19 strictly correlated electrons in a dome-shaped dot with a dome-shaped core

In the continuous plane, 19 electrons have a density ρ that is the sum of a part ∝ (1 − r²/4)³ for r < 2, holding 0.5, and a part ∝ (1 − r²/100) for r < 10, holding 18.5. Pairs at distance d repel with w = 1/d − 1/√(d² + 4). V is the least mean repulsion of any plan, a joint distribution of the 19 positions with density ρ.

Bounds on V are rounded outwards (lower ones down, upper ones up), and percentages come from the printed numbers unless stated otherwise.

A first bound uses only ∫r²ρ = 0.5·0.8 + 18.5·(100/3) = 9256/15. As Σ_{i<j} d² = 19Σ|r_i|² − |Σr_i|², the mean d² of the 171 pairs is at most (1/9)·(9256/15) ≈ 68.6, and since w is falling and convex in d², V is at least 171 times w at that d²: V ≥ 0.57.

Upper bounds. The mean number N(r) within r is 1, 2, … at r = 1.25, 2.03, 2.65, 3.16, 3.61, 4.02, 4.41, 4.78, 5.15, 5.50, 5.85, 6.20, 6.56, 6.93, 7.31, 7.73, 8.19, 8.76. Cut ρ into 1900 thin annuli of equal weight, deal them into 100 equally likely configurations, optimize each one's angles and rotate it at random. Placing electrons at N(r) = t, 1 + t, 2 + t, … for 0 < t < 1 gives V ≤ 2.1929, the zigzag t, 2 − t, 2 + t, 4 − t, 4 + t, … gives 2.1752, and annealing the deal gives 2.1574 (14 s).

Lower bounds. Suppose w ≥ g = u(r) + u(r′) + Σ_{l≤L} K_l(r, r′) cos lθ at all radii and mutual angles θ, where each kernel K_l is positive semidefinite. Summed over all pairs and self-pairs, its term is a sum of squared multipole moments, which average at least those of ρ (zero for l > 0). So V ≥ 18∫ρu + ½∬ρρK₀ − ½Σ∫ρK_l(r, r). A semidefinite program finds g in 20 radial splines, and interval arithmetic checks it everywhere, lowering it slightly where needed. Gaps to the best plan are relative to its repulsion:
L | unknowns | V ≥ | gap | time | g at r = r′ = 5.3
0 | 210 | 0.6884 | 68% | 4 s | 0.00164
1 | 420 | 1.2496 | 42% | 6 s | 0.00446 + 0.00527 cos θ
2 | 630 | 1.6213 | 25% | 7 s | 0.00831 + 0.01232 cos θ + 0.00564 cos 2θ
3 | 840 | 1.8635 | 14% | 8 s | 0.01266 + 0.02006 cos θ + 0.01202 cos 2θ + 0.00507 cos 3θ
4 | 1050 | 2.0066 | 7.0% | 10 s | 0.01691 + 0.02733 cos θ + 0.01808 cos 2θ + 0.00989 cos 3θ + 0.00386 cos 4θ
6 | 1470 | 2.1276 | 1.4% | 15 s | 0.02360 + 0.03889 cos θ + 0.02787 cos 2θ + 0.01793 cos 3θ + 0.01020 cos 4θ + 0.00486 cos 5θ + 0.00163 cos 6θ
8 | 1890 | 2.1491 | 0.38% | 21 s | 0.02628 + 0.04346 cos θ + 0.03182 cos 2θ + 0.02128 cos 3θ + 0.01298 cos 4θ + 0.00712 cos 5θ + 0.00338 cos 6θ + 0.00125 cos 7θ + 0.00029 cos 8θ
12 | 2730 | 2.1494 | 0.37% | 43 s | 0.02628 + 0.04343 cos θ + 0.03177 cos 2θ + 0.02129 cos 3θ + 0.01303 cos 4θ + 0.00720 cos 5θ + 0.00348 cos 6θ + 0.00137 cos 7θ + 0.00040 cos 8θ + 0.00007 cos 9θ + 0.00003 cos 10θ + 0.00003 cos 11θ + 0.00003 cos 12θ

So 2.1494 ≤ V ≤ 2.1574. What follows is uncertified. In the best plan, multipole fluctuations account for 3% of the unrounded gap (l = 0), 7% (l = 1), 5% (l = 2), 4% (l = 3), 3% (l = 4), 3% (l = 5), 3% (l = 6) and 3% (l = 9). The rest is any other l, w − g on the plan's pairs, and discretization.

The bound's derivative approximates the Kantorovich potential v = δV/δρ; a trap −v would balance the repulsion. The last three columns are averages over the best plan, for an electron at r and for the count within r:
r | N(r) | ρ | v − v(9.5) | outward force | distance to nearest neighbour | count's variance
0.49 | 0.20 | 0.25 | 0.575 | 0.046 | 2.5 | 0.2
0.9 | 0.60 | 0.20 | 0.548 | 0.075 | 2.4 | 0.2
2.4 | 2.57 | 0.11 | 0.414 | 0.076 | 2.7 | 0.3
3.4 | 4.53 | 0.10 | 0.341 | 0.068 | 2.9 | 0.7
4.2 | 6.45 | 0.097 | 0.289 | 0.064 | 3.1 | 0.4
5 | 8.59 | 0.088 | 0.236 | 0.070 | 3.2 | 0.5
5.7 | 10.57 | 0.080 | 0.188 | 0.071 | 3.4 | 0.3
6.4 | 12.55 | 0.070 | 0.140 | 0.063 | 3.5 | 0.3
7.1 | 14.45 | 0.058 | 0.0974 | 0.056 | 3.7 | 0.8
7.9 | 16.39 | 0.044 | 0.0564 | 0.047 | 3.8 | 0.5
9.1 | 18.45 | 0.020 | 0.0113 | 0.030 | 4.4 | 0.4
9.5 | 18.82 | 0.011 | 0 | 0.026 | 4.6 | 0.1

How closely the rounded series for g follow w at r = r′ = 5.3 (rounded and not yet lowered, they can slightly exceed it):
θ | w | L = 1 | L = 2 | L = 4 | L = 12
15° | 0.31157 | 0.00955 | 0.02509 | 0.06789 | 0.11849
30° | 0.06996 | 0.00902 | 0.02180 | 0.04769 | 0.06223
45° | 0.02541 | 0.00819 | 0.01702 | 0.02538 | 0.02518
60° | 0.01215 | 0.00710 | 0.01165 | 0.00972 | 0.01183
75° | 0.00695 | 0.00582 | 0.00661 | 0.00326 | 0.00694
90° | 0.00451 | 0.00446 | 0.00267 | 0.00269 | 0.00446
105° | 0.00323 | 0.00310 | 0.00024 | 0.00310 | 0.00322
120° | 0.00250 | 0.00183 | −0.00067 | 0.00217 | 0.00252
150° | 0.00181 | −0.00010 | 0.00046 | 0.00035 | 0.00180
180° | 0.00164 | −0.00081 | 0.00163 | 0.00163 | 0.00163

Each program's dual is a relaxed pair distribution. In any plan 19 + 2⟨Σ_{i<j} cos lθ⟩ is a mean square, but these distributions need to keep it nonnegative only for l ≤ L:
l | L = 1 | L = 2 | L = 4 | L = 12 | plan
1 | 0.1 | 0.2 | 0.1 | 0.04 | 0.1
2 | −314 | 0.4 | 1.6 | 1.1 | 0.6
3 | 70 | −297 | 0.6 | 4 | 4
4 | 335 | 87 | 6 | 1.7 | 2.4
5 | −63 | 47 | −243 | 1.9 | 1.3
6 | −269 | 295 | 100 | 21 | 23